Order of two Bloch levels at M in a simple cubic lattice with space group Pm3̄

A particle in the infinite continuum has H = −∇² + V, with

V = C₁
C₁ = cos(2x + y) + cos(2x − y) + cyclic

Lengths are in units of a/2π and energies of (2πħ/a)²/2m, for a cube of side a. Reciprocal vectors G = (h, j, l) have integer entries, and |G|² = h² + j² + l².

At Bloch vector k = (1/2, 1/2, 0), sector A is even under (x, y, z) → (−x, y, z) and (−x, y, −z), and odd under (x, −y, z). Sector B is even under (x, −y, z) and (x, y, −z), and odd under (−x, y, z). Bound their lowest levels, E_A and E_B, and Δ = E_B − E_A. “+ cyclic” adds the two images, under x → y → z → x, of all the terms before it in its sum.

Bounds are rounded outwards (lower ones down, upper ones up). Percentages and bounds on Δ come from the printed numbers.

Term by term, V ≥ v = −(1×6) = −6.

Sector A has symmetrized waves of kinetic energy 0.5, 1.5, 2.5, …, of which 18 are needed.

function | kinetic energy t | mean square
f₁ = cos(x/2) sin(y/2) | 0.5 | 1/4
f₂ = cos(3x/2) sin(y/2) | 2.5 | 1/4
f₃ = cos(3x/2) sin(y/2) cos z | 3.5 | 1/8
f₄ = cos(x/2) sin(3y/2) cos z | 3.5 | 1/8
f₅ = cos(3x/2) sin(3y/2) | 4.5 | 1/4
f₆ = cos(x/2) sin(y/2) cos 2z | 4.5 | 1/8
f₇ = cos(3x/2) sin(3y/2) cos z | 5.5 | 1/8
f₈ = cos(5x/2) sin(y/2) | 6.5 | 1/4
f₉ = cos(3x/2) sin(y/2) cos 2z | 6.5 | 1/8
f₁₀ = cos(5x/2) sin(y/2) cos z | 7.5 | 1/8
f₁₁ = cos(x/2) sin(5y/2) cos z | 7.5 | 1/8
f₁₂ = cos(5x/2) sin(3y/2) | 8.5 | 1/4
f₁₃ = cos(3x/2) sin(5y/2) cos z | 9.5 | 1/8
f₁₄ = cos(x/2) sin(3y/2) cos 3z | 11.5 | 1/8
f₁₅ = cos(x/2) sin(7y/2) | 12.5 | 1/4
f₁₆ = cos(5x/2) sin(5y/2) cos z | 13.5 | 1/8
f₁₇ = cos(3x/2) sin(3y/2) cos 3z | 13.5 | 1/8
f₁₈ = cos(x/2) sin(7y/2) cos 2z | 16.5 | 1/8

C₁f₁ = −(1/2) f₂ − f₄ + (1/2) f₅ + f₆ − (1/2) f₈ + f₉ + f₁₁ + (1/2) f₁₂
Vf₁ = −0.5 f₂ − f₄ + 0.5 f₅ + f₆ − 0.5 f₈ + f₉ + f₁₁ + 0.5 f₁₂
C₁f₄ = −(1/2) f₁ + (1/2) f₃ + (1/2) f₄ − (1/2) f₆ + (1/2) f₇ + (1/2) f₁₀ + (1/2) f₁₃ + (1/2) f₁₄ + (1/2) f₁₅ + (1/2) f₁₆ + (1/2) f₁₇ + (1/2) f₁₈
Vf₄ = −0.5 f₁ + 0.5 f₃ + 0.5 f₄ − 0.5 f₆ + 0.5 f₇ + 0.5 f₁₀ + 0.5 f₁₃ + 0.5 f₁₄ + 0.5 f₁₅ + 0.5 f₁₆ + 0.5 f₁₇ + 0.5 f₁₈

So f₁ has energy θ = 0.5, and squared couplings (after normalization) w₂ = 0.5² = 0.25, w₄ = 1²/2 = 0.5, w₅ = 0.5² = 0.25, w₆ = 1²/2 = 0.5, w₈ = 0.5² = 0.25, w₉ = 1²/2 = 0.5, w₁₁ = 1²/2 = 0.5 and w₁₂ = 0.5² = 0.25. Orthogonal to f₁ and f₄, H ≥ t + v ≥ 1.5 − 6 = −4.5. So E = −4.51 is a lower bound if the Schur complement of H − E on f₁ and f₄ is nonnegative. Each other function lowers that by at most the product of its couplings over t + v − E, which leaves 1/4 × [[a, b], [b, c]], with
a = 5.01 − 0.25/1.01 − 0.75/3.01 − 0.75/5.01 − 0.5/6.01 − 0.25/7.01 ≥ 4.244
c = 4.255 − 0.125/2.01 − 0.125/3.01 − 0.125/4.01 − 0.125/6.01 − 0.125/8.01 − 0.125/10.01 − 0.25/11.01 − 0.25/12.01 − 0.125/15.01 ≥ 4.019
|b| = |−0.5 + 0.25/3.01| ≤ 0.417
As a > 0 and ac ≥ b², E_A ≥ −4.51. From above, f₁ + u f₄ has energy (0.5 − u + 2 u²)/(1 + 0.5 u²), and u = 0.27 gives E_A ≤ 0.37.

Sector B starts at t = 0.5, 1.5, 2.5, …, of which 18 are needed.

function | t | mean square
g₁ = sin(x/2) cos(y/2) | 0.5 | 1/4
g₂ = sin(3x/2) cos(y/2) | 2.5 | 1/4
g₃ = sin(3x/2) cos(y/2) cos z | 3.5 | 1/8
g₄ = sin(x/2) cos(3y/2) cos z | 3.5 | 1/8
g₅ = sin(3x/2) cos(3y/2) | 4.5 | 1/4
g₆ = sin(x/2) cos(y/2) cos 2z | 4.5 | 1/8
g₇ = sin(3x/2) cos(3y/2) cos z | 5.5 | 1/8
g₈ = sin(5x/2) cos(y/2) | 6.5 | 1/4
g₉ = sin(3x/2) cos(y/2) cos 2z | 6.5 | 1/8
g₁₀ = sin(5x/2) cos(y/2) cos z | 7.5 | 1/8
g₁₁ = sin(x/2) cos(5y/2) cos z | 7.5 | 1/8
g₁₂ = sin(5x/2) cos(3y/2) | 8.5 | 1/4
g₁₃ = sin(3x/2) cos(5y/2) cos z | 9.5 | 1/8
g₁₄ = sin(x/2) cos(3y/2) cos 3z | 11.5 | 1/8
g₁₅ = sin(x/2) cos(7y/2) | 12.5 | 1/4
g₁₆ = sin(5x/2) cos(5y/2) cos z | 13.5 | 1/8
g₁₇ = sin(3x/2) cos(3y/2) cos 3z | 13.5 | 1/8
g₁₈ = sin(x/2) cos(7y/2) cos 2z | 16.5 | 1/8

C₁g₁ = −(1/2) g₂ + g₄ − (1/2) g₅ − g₆ + (1/2) g₈ + g₉ + g₁₁ + (1/2) g₁₂
Vg₁ = −0.5 g₂ + g₄ − 0.5 g₅ − g₆ + 0.5 g₈ + g₉ + g₁₁ + 0.5 g₁₂
C₁g₄ = (1/2) g₁ − (1/2) g₃ − (1/2) g₄ + (1/2) g₆ + (1/2) g₇ + (1/2) g₁₀ − (1/2) g₁₃ − (1/2) g₁₄ + (1/2) g₁₅ + (1/2) g₁₆ + (1/2) g₁₇ + (1/2) g₁₈
Vg₄ = 0.5 g₁ − 0.5 g₃ − 0.5 g₄ + 0.5 g₆ + 0.5 g₇ + 0.5 g₁₀ − 0.5 g₁₃ − 0.5 g₁₄ + 0.5 g₁₅ + 0.5 g₁₆ + 0.5 g₁₇ + 0.5 g₁₈

Here θ = 0.5, and w₂ = 0.5² = 0.25, w₄ = 1²/2 = 0.5, w₅ = 0.5² = 0.25, w₆ = 1²/2 = 0.5, w₈ = 0.5² = 0.25, w₉ = 1²/2 = 0.5, w₁₁ = 1²/2 = 0.5 and w₁₂ = 0.5² = 0.25. Keeping g₁ and g₄, with E = −4.51 below 1.5 − 6:
a = 5.01 − 0.25/1.01 − 0.75/3.01 − 0.75/5.01 − 0.5/6.01 − 0.25/7.01 ≥ 4.244
c = 3.755 − 0.125/2.01 − 0.125/3.01 − 0.125/4.01 − 0.125/6.01 − 0.125/8.01 − 0.125/10.01 − 0.25/11.01 − 0.25/12.01 − 0.125/15.01 ≥ 3.519
|b| = |0.5 + 0.25/3.01| ≤ 0.584
As a > 0 and ac ≥ b², E_B ≥ −4.51. From above, g₁ + u g₄ has energy (0.5 + u + 1.5 u²)/(1 + 0.5 u²), and u = −0.37 gives E_B ≤ 0.32.

So far −4.88 ≤ Δ ≤ 4.83, which leaves the order open. Now let P project on a sector's n functions of least kinetic energy, listed above or not. Ritz's upper bound ignores the rest. Schur's lower bound keeps the couplings to them, but lowers V to −6 among them. Aronszajn's lowers W = V + 6 ≥ 0 to WP(PWP)⁻¹PW, and also bounds the second level, which Temple's inequality needs.

sector | n | Ritz (upper) | Schur | Aronszajn | Temple | (upper − best lower)/splitting | time
A | 1 | 0.50 | −4.51 | −4.51 | no bound | 6.6×10⁴% | 4 ms
A | 4 | 0.38 | −2.75 | −2.60 | no bound | 3.9×10⁴% | 4 ms
A | 9 | 0.06 | −0.84 | −0.74 | −20.72 | 1.1×10⁴% | 4 ms
A | 21 | −0.156 | −0.209 | −0.205 | −0.438 | 643% | 5 ms
A | 52 | −0.1825 | −0.1845 | −0.1844 | −0.2058 | 25% | 10 ms
A | 119 | −0.183887 | −0.183903 | −0.183903 | −0.184251 | 0.21% | 30 ms
A | 264 | −0.18390005 | −0.18390007 | −0.18390007 | −0.18390050 | 0.00026% | 0.1 s
B | 1 | 0.50 | −4.51 | −4.51 | no bound | 6.6×10⁴% | 3 ms
B | 4 | 0.38 | −2.73 | −2.60 | no bound | 3.9×10⁴% | 3 ms
B | 9 | 0.05 | −0.80 | −0.71 | no bound | 9978% | 3 ms
B | 21 | −0.150 | −0.199 | −0.196 | −0.999 | 604% | 4 ms
B | 52 | −0.1746 | −0.1769 | −0.1769 | −0.2448 | 30% | 9 ms
B | 119 | −0.176273 | −0.176286 | −0.176285 | −0.177070 | 0.16% | 26 ms
B | 264 | −0.17628318 | −0.17628320 | −0.17628320 | −0.17628440 | 0.00026% | 0.1 s

Hence 0.00761685 ≤ Δ ≤ 0.00761689, and A is lower. Among all the levels at this k (uncertified), E_A is band 2 and E_B is band 3.

First-order perturbation theory gives Δ = 0, missing the splitting. Second order gives 0.5 − 0.25/2 − 0.5/3 − 0.75/4 − 0.75/6 − 0.5/7 − 0.25/8 ≈ −0.2068 for A, which is provably too low, by about 301% of |Δ|. For B it gives 0.5 − 0.25/2 − 0.5/3 − 0.75/4 − 0.75/6 − 0.5/7 − 0.25/8 ≈ −0.2068, which is provably too low, by about 401% of |Δ|.

Against E_A ≈ −0.184, at n = 9 the Ritz value, 0.057, is 0.241 too high and the Schur bound, −0.838, is 0.654 too low. The omitted part of the state has mean kinetic energy 7.3 and mean potential −0.9 (uncertified), where the bound assumes −6. Giving every omitted function the least of their kinetic energies, 6.5, makes the Schur bound −1.074, which multiplies its error by 1.4.